The Neumann gap of a polyomino of 15 squares

· · A · · ·
· B C D E F
· G H I · ·
J K L M · ·
N O · · · ·

With ∂ψ/∂n = 0 on the boundary of these 15 unit squares, the continuum −∇² has λ₁ = 0. Bound λ₂. Does the Payne–Weinberger bound for convex regions survive?

Bounds are rounded outwards (lower ones down, upper ones up). Widths come from the printed bounds.

Let m be the mean of ψ on a square. Over adjacent pairs, Σ(m − m′)² ≤ ∫|∇ψ|², and the variance within the squares is at most ∫|∇ψ|²/π². Adding the variances between and within them gives 1/λ₂ ≤ 1/a + 1/π², where a is the gap of the squares' graph Laplacian.

Dropping BG, DI, KL, LM and NO leaves a tree. Join every pair of squares by its path. By Cauchy–Schwarz, 15/a is at most the largest total length of the paths through one link.

link | smaller side | sizes | each side's summed distances to it | total length
CH | ABCDEF | 6, 9 | 8, 17 | 6×9 + 9×8 + 6×17 = 228
GH | GJKNO | 5, 10 | 8, 18 | 5×10 + 10×8 + 5×18 = 220
GK | JKNO | 4, 11 | 4, 28 | 4×11 + 11×4 + 4×28 = 200
CD | DEF | 3, 12 | 3, 28 | 3×12 + 12×3 + 3×28 = 156
DE | EF | 2, 13 | 1, 40 | 2×13 + 13×1 + 2×40 = 119
JK | JN | 2, 13 | 1, 40 | 2×13 + 13×1 + 2×40 = 119
HI | IM | 2, 13 | 1, 28 | 2×13 + 13×1 + 2×28 = 95
EF | F | 1, 14 | 0, 53 | 14 + 53 = 67
JN | N | 1, 14 | 0, 53 | 14 + 53 = 67
KO | O | 1, 14 | 0, 42 | 14 + 42 = 56
IM | M | 1, 14 | 0, 41 | 14 + 41 = 55
AC | A | 1, 14 | 0, 33 | 14 + 33 = 47
BC | B | 1, 14 | 0, 33 | 14 + 33 = 47
HL | L | 1, 14 | 0, 30 | 14 + 30 = 44

So a ≥ 5/76 and λ₂ ≥ 0.0653. The full Laplacian has the diagonal (1, 2, 4, 3, 2, 1, 3, 4, 3, 2, 4, 3, 2, 2, 2). With 0.221 taken off it, the pivots are 0.779, 1.78, 1.93, 2.26, 1.34, 0.031, 1.71, 0.019, −1045, 1.78, 2.85, 2.34, 1.55, 1.09, 0.0015. Only I's is negative, so a > 0.221 and λ₂ ≥ 0.216. From above, try a bilinear ψ with these corner values:

  ·   ·   5   4   ·   ·   ·
  ·   0   2   5  13  20  23
  ·  −2  −1   4  10  20  23
−13  −9  −4   0   2   ·   ·
−14 −13  −9  −2   0   ·   ·
−15 −14 −13   ·   ·   ·   ·

Summed from A to O, ∫|∇ψ|² = (28 + 52 + 124 + 322 + 456 + 54 + 220 + 196 + 328 + 84 + 244 + 264 + 48 + 12 + 84)/6 = 1258/3, ∫ψ² = (586 + 28 + 286 + 2464 + 9156 + 16668 + 682 + 100 + 736 + 5442 + 2878 + 636 + 24 + 7062 + 5442)/36 = 26095/18 and ∫ψ = 1/4. Without its mean, ψ gives λ₂ ≤ 0.290. On triangles of diameter h, Crouzeix–Raviart elements with Liu's correction, and conforming linear ones, give these lower and upper bounds:

h | edges | lower | upper | width/upper | time
1 | 101 | 0.237 | 0.290 | 18% | 10 ms
1/2 | 382 | 0.251 | 0.272 | 7.7% | 20 ms
1/4 | 1484 | 0.2570 | 0.2646 | 2.9% | 50 ms
1/8 | 5848 | 0.2592 | 0.2622 | 1.1% | 0.3 s (also bounding λ₃ to λ₆)

The farthest corners are 6 apart across and 4 in height. For a convex region, Payne and Weinberger would give λ₂ ≥ π²/52 ≥ 0.189. Here it happens to hold, since λ₂ ≥ 0.2592.